A moment bootstrap for the Hubbard model on the face-centred cubic lattice at n = 1

Spin-½ electrons move on an infinite three-dimensional lattice. The bond vectors, in the lattice basis, are (1,0,0), (0,1,0), (0,0,1), (1,0,−1), (1,−1,0), (0,1,−1). Each site has twelve bonds.

  H = −Σ_bonds t T_ij + Σ_sites U d_i,

with T_ij = Σ_σ (c†_iσ c_jσ + h.c.), n_i = n_i↑ + n_i↓ and d_i = n_i↑ n_i↓. Here t = 1 and U = 4. There is n = 1 electron per site, and e is the ground-state energy per site. Which families of operators raise the lower bound on e most?

Bounds on e are rounded outwards (lower ones down, upper ones up). Gaps and percentages come from the rounded bounds.

For any operators O_a, the matrix ⟨O_a† O_b⟩ is positive semidefinite. The expectation values (moments) of a ground state averaged over the symmetries of H obey this. So the least energy of all symmetric moments that do, and that have the given density, is a lower bound, which a sum of squares certifies. Sites are named by position, so 100 is the site at (1,0,0). The equation of motion
  [c↑(111), H] = −[c↑(011) + c↑(012) + c↑(021) + c↑(101) + c↑(102) + c↑(110) + c↑(112) + c↑(120) + c↑(121) + c↑(201) + c↑(210) + c↑(211)] + 4 n↓(111) c↑(111)
suggests which O to try.

Positive density matrices on single bonds, kept throughout, give e ≥ −11.0416. At that optimum the amplitudes g = ⟨c†_i↑ c_j↑⟩ around a site have Σg² = 12 × 0.49827² ≈ 2.979, above Pauli's limit ⟨n↑⟩(1 − ⟨n↑⟩) = 0.500 × 0.500 ≈ 0.250. Operators are taken from windows: those of radius 0 and 1, counted in bonds, around the sites 001 010 011 100 101 110 hold 6 and 38 sites. Taking as O every c_i and c†_i in the largest window gives −2.8865. That optimum has Σg² = 12 × 0.1215² ≈ 0.177. The site is empty, spin up, spin down or doubly occupied with probabilities 0.0075, 0.4925, 0.4925 and 0.0075, for which Cauchy–Schwarz allows 0.4925(√0.0075 + √0.0075)² ≈ 0.015, so no state has these moments. Adding b_iσ = (2n_i,−σ − 1)c_iσ gives −2.1473.

Upper bounds come from trial states. Uncorrelated sites, filled at random so as to minimize just the on-site terms, have energy 0. A Hartree–Fock state with no appreciable local spins and about equal densities on all sites gives e ≤ −1.6132. Separate rods holding 13/24 of the bonds, in matrix-product states of bond dimension 50, give e ≤ −1.0240. A gap is the distance from a lower bound to −1.6132, relative to the energy 1.6132 gained over the uncorrelated sites.

Each round now tries every remaining family and keeps the best. One-site operators fill the window of radius 1, and the others that of radius 0, which has 12 bonds. Here a pair i, j is a bond; l is two bonds from i; ñ_i = n_i − 1; S is the spin. Adjoints and all spin components are included. The 4-site ρ is the density matrix of the sites 000 001 010 100. A ground state also has ⟨[H, O]⟩ = 0, which is tried for number-conserving O of low degree whose equation needs no new moments. Each entry is the rise of the rounded lower bound, in percent of the distance 0.5341 from −2.1473 to the upper bound, and 0 stands for anything under 0.05.
family | new moments at first | round 1 | round 2 | round 3 | round 4
{n_i, n_i², S_i, c†_i c_j} | 80 | 0 | 0 | 0 | 0
{c_i c_i, c_i c_j} | 28 | 0 | 0 | 0 | 0
ñ_i c_j | 47 | 0 | 0.2 | 0.2 | 0.1
S_i c_j | 49 | 2.0 | kept | kept | kept
c†_i c_j c_j | 48 | 0 | 0 | 0.1 | 0.1
ñ_i ñ_j | 5 | 0 | 0 | 0 | 0
{c†_i b_j, b†_i b_j} | 54 | 0 | 0 | 0 | 0
S_i b_j | 49 | 1.0 | 1.4 | kept | kept
S_i c_l | 20 | 0 | 0.5 | 0.8 | kept
4-site ρ | 69 | 0 | 0 | 0 | 0
⟨[H, O]⟩ = 0 | 0 | no equations | no equations | no equations | no equations
Once S_i c_j is in, the gain from S_i c_l grows from 0% to 0.5%.

In the ladder each row adds to those above it. The last columns are some uncertified means at one optimum. Sums and limits use their unrounded values.
added | moments | largest matrix | seconds for this solve alone | lower bound | gap | d_i | T_ij | S_i·S_j | Σg² | its Cauchy–Schwarz limit
bonds only | 10 | 4 | <0.1 | −11.0416 | 584% | 0.229 | 1.993 | −0.406 | 2.979 | 0.248
c_i | 20 | 38 | <0.1 | −2.8865 | 79% | 0.008 | 0.486 | −0.739 | 0.177 | 0.015
b_i | 40 | 76 | 0.1 | −2.1473 | 33% | 0.147 | 0.456 | −0.243 | 0.156 | 0.208
S_i c_j | 89 | 100 | 0.3 | −2.1367 | 32% | 0.155 | 0.459 | −0.033 | 0.158 | 0.214
S_i b_j | 142 | 124 | 0.7 | −2.1292 | 32% | 0.159 | 0.461 | −0.037 | 0.159 | 0.217
S_i c_l | 157 | 130 | 0.7 | −2.1251 | 32% | 0.160 | 0.461 | −0.038 | 0.159 | 0.218
ñ_i c_j | 216 | 154 | 2 | −2.1243 | 32% | 0.161 | 0.461 | −0.037 | 0.160 | 0.218
all the others at once | 541 | 185 | 6 | −2.1236 | 32% | 0.162 | 0.462 | −0.035 | 0.160 | 0.219
A spin with twelve neighbours has Σ_j S_i·S_j ≥ −3.5. In the row 'b_i', a site holds a spin with probability 0.706, which allows −2.471, yet the sum is −2.920. The later rows respect this to 0.01.

From the bound −2.1243 after round 4, leaving out c_i costs 1.6631; b_i costs 0.5593; S_i c_j costs 0.0149; S_i b_j costs 0.0085; S_i c_l costs 0.0039; ñ_i c_j costs 0.0008.

The gap 0.5104 of the best bound splits among the terms of H by the difference of their uncertified means:
term | coefficient per site | mean in the bound | in the best trial state | part of the gap
d_i | 4 | 0.1619 | 0.2500 | 0.352
T_ij | −6 | 0.4619 | 0.4355 | 0.158

Result: −2.1236 ≤ e ≤ −1.6132, a gap of 32%.